An electron in a disc with a magnetic field: Temple and Lehmann bounds

In effective atomic units, H = ½(−i∇ + A)² acts in the 2D continuum region r < 8, with ψ = 0 at r = 8. The vector potential A_φ = 0.05r describes a uniform field B = 0.1. States go as e^(imφ). Enclose E, the lowest level with m = 1. Levels are counted within that sector.

Bounds, including intermediate ones, are rounded outwards (lower ones down, upper ones up). Gaps and percentages come from the printed numbers.

If E < ρ ≤ E₂, the second level, then (H − E)(H − ρ) ≥ 0. That gives Temple's E ≥ ⟨H⟩ − variance/(ρ − ⟨H⟩) whenever ⟨H⟩ < ρ. Here ½(m/r + A_φ)² = 0.5/r² + 0.05 + 0.00125r². Since 0.05 + 0.00125r² ≥ 0.05, and the second level without it is at least 0.3845, E₂ ≥ 0.4345. Rounding down, take ρ = 0.43.

Put r = 8x and write the radial function as r f(x). On 0 < x < 1,
  Hf = [−25x f″ − 75f′ + (160x + 256x³)f]/(3200x).
The measure is x³ dx, and f needs f(1) = 0. The first three basis functions are
  f₁ = 1 − x²,  Hf₁ = 9/80 + (3/100)x² − (2/25)x⁴
  f₂ = x² − x⁴,  Hf₂ = −1/16 + (19/80)x² + (3/100)x⁴ − (2/25)x⁶
  f₃ = x⁴ − x⁶,  Hf₃ = −(3/16)x² + (17/40)x⁴ + (3/100)x⁶ − (2/25)x⁸
i, j | ⟨fᵢ, fⱼ⟩ | ⟨fᵢ, Hfⱼ⟩ | ⟨Hfᵢ, Hfⱼ⟩
1, 1 | 1/24 | 69/8000 | 21167/9600000
1, 2 | 1/60 | 197/48000 | 37351/22400000
2, 2 | 1/120 | 121/42000 | 53791/26880000
1, 3 | 1/120 | 793/336000 | 19073/13440000
2, 3 | 1/210 | 137/67200 | 166699/80640000
3, 3 | 1/336 | 83/50400 | 321953/134400000

Alone, f₁ has ⟨H⟩ = 207/1000 ≈ 0.2070 and variance 0.01007. Subtracting 0.01007/0.223 ≈ 0.0452 gives E ≥ 0.1618.
The 2×2 secular equation 1120000ε² − 888800ε + 129089 = 0 has roots 0.19141 and 0.60217 (rounded up), so E ≤ 0.19141. Lehmann's vector, which maximizes the Temple bound, is near
  f = 7f₁ − 4f₂ = 7 − 11x² + 4x⁴,
  Hf = 83/80 − (37/50)x² − (17/25)x⁴ + (8/25)x⁶,
with ⟨H⟩ = 40133/208600 ≈ 0.192392 and variance 5.806e-4. Subtracting 5.806e-4/0.2376 ≈ 0.002444 gives E ≥ 0.18994.
The 3×3 secular equation ε³ − 2.131667ε² + 1.063815ε − 0.1322510 ≈ 0 has roots 0.19062, 0.47244 and 1.4687 (rounded up), so E ≤ 0.19062. Lehmann's vector is near
  f = 28f₁ − 27f₂ + 9f₃ = 28 − 55x² + 36x⁴ − 9x⁶,
  Hf = 387/80 − (363/50)x² + (31/40)x⁴ + (243/100)x⁶ − (18/25)x⁸,
with ⟨H⟩ ≈ 0.1907530 and variance 4.953e-5. Subtracting 4.953e-5/0.2392 ≈ 0.0002071 gives E ≥ 0.190545.

More polynomials close the gap, which is given relative to Δ = E₂ − E ≈ 0.271:
functions | Ritz upper | Temple with Ritz's vector | Lehmann lower | gap/Δ | seconds
1 | 0.208 | 0.161 | 0.161 | 0.17 | 0.001
2 | 0.1915 | 0.1852 | 0.1900 | 0.0055 | 0.002
3 | 0.190611 | 0.190274 | 0.190554 | 2.1e-4 | 0.003
4 | 0.1905922 | 0.1905841 | 0.1905901 | 7.7e-6 | 0.004
6 | 0.19059190738 | 0.19059190656 | 0.19059190719 | 7.0e-10 | 0.007

The lower bound that each floor gives, with three functions (the last is min Hψ/ψ for a polynomial with one node):
floor | ρ | Lehmann
potential's minimum | 0.4345 | 0.1905586
local energy | 0.461 | 0.1905898
At ρ = 0.43, raising the lower bound from 0.190554 to 0.19059190719 closes 67% of the 3-function gap.

The sector's lowest level of H + gr² is concave in g, with slope ⟨r²⟩. Local-energy bounds put it above 0.1925968 at g = 0.0001, above 0.1885773 at g = −0.0001 and below 0.1905920 at g = 0. The two chords give 20.048 ≤ ⟨r²⟩ ≤ 20.147.